Three electrons in a row of four wells, in one dimension

Three electrons (ħ = m = 1) move in the continuum on the whole line, in the potential v(x) = −6/cosh²((x + 4.5)/0.75) − 7/cosh²((x + 1.5)/0.75) − 6.5/cosh²((x − 1.5)/0.75) − 6/cosh²((x − 4.5)/0.75). They have the softened Coulomb repulsion w(r) = 0.5/√(r² + 1). E is the lowest doublet, and E′ the lowest quartet.

Bounds, including those on v and orbital energies, are rounded outwards (lower ones down, upper ones up). Gaps come from the printed numbers.

Cutting the line at ±8 with Neumann conditions can only lower E, and v ≥ −0.003 outside. With one, two or three electrons out there, their repulsion dropped and the rest bounded as below, the energy is at least −9.431 − 0.003 = −9.434, −4.941 − 2 × 0.003 = −4.947 or −3 × 0.003 = −0.009. So a lower bound for |x| < 8 holds on the whole line, up to −9.434.

Inside the cuts, orbitals 1 to 4 have energies of at least −4.941, −4.532, −4.111, −4.109. Dropping w gives E ≥ −2 × 4.941 − 4.532 = −14.414.

A preliminary trial state gives E ≤ −13.63. Bazley's inequality w ≥ P[P(w + c)⁻¹P]⁻¹P − c holds for any projection P and shift c > 0. If P keeps the orbital products with energy under the cutoff −13.63 + 3c, all others stay at or above −13.63, and a finite matrix gives the bound. Projected singly, the pairs in the orbitals (1,1,2), even or odd under exchange, would trade means for harmonic means:
pair | number | ⟨w⟩ | 1/⟨1/(w + 0.2)⟩ − 0.2
(1,1) even | 1 | 0.451 | 0.445
(1,2) odd | 1.5 | 0.163 − 0.0002 ≈ 0.163 | 0.160
(1,2) even | 0.5 | 0.163 + 0.0002 ≈ 0.163 | 0.161
First order is about −14.414 + 0.451 + 1.5 × 0.163 + 0.5 × 0.163 ≈ −13.637. The cutoff −13.03 keeps 14 doublets and gives −13.646. The best trial state's main configurations in the first eight orbitals have these uncertified weights.
orbitals | energy | in that matrix's lowest state | in the best trial state
(1,1,2) | −2 × 4.941 − 4.532 = −14.414 | 0.9997 | 0.9993
(1,1,4) | −2 × 4.941 − 4.109 = −13.991 | 0.0002 | 0.0002
all others | – | 0.0001 | 0.0005

Rayleigh–Ritz with walls at ±8 gives upper bounds, and gaps are relative to w's effect, 0.777.
c | cutoff | Neumann states | lower | upper | gap | time
0.2 | −13.03 | 14 | −13.6456 | −13.6360 | 1.2% | 30 ms
1 | −10.63 | 35 | −13.6390 | −13.6368 | 0.28% | 40 ms
2 | −7.63 | 187 | −13.63757 | −13.63716 | 0.053% | 70 ms
3 | −4.63 | 510 | −13.637327 | −13.637232 | 0.012% | 0.19 s
So −13.637327 ≤ E ≤ −13.637232. Removing electrons in turn (the least spin is lowest, by Lieb–Mattis) leaves two electrons in [−9.43084, −9.43083], costing 4.206392 to 4.206497, then one electron in [−4.94017, −4.94016], costing 4.49066 to 4.49068.

The same method encloses the other state.
state | bound without w (inside the cuts) | main orbitals and weight | lower | upper | minus E
lowest quartet | −13.584 | (1,2,3), over 99% | −13.173918 | −13.173903 | [0.463314, 0.463424]

Other repulsions give:
w | E | E′ − E
0.05/√(r² + 1) | [−14.33427, −14.33426] | [0.79307, 0.79309]
0.125/√(r² + 1) | [−14.21796, −14.21794] | [0.73802, 0.73805]
0.25/√(r² + 1) | [−14.02423, −14.02419] | [0.64634, 0.64639]
0.75/√(r² + 1) | [−13.25127, −13.25108] | [0.28083, 0.28103]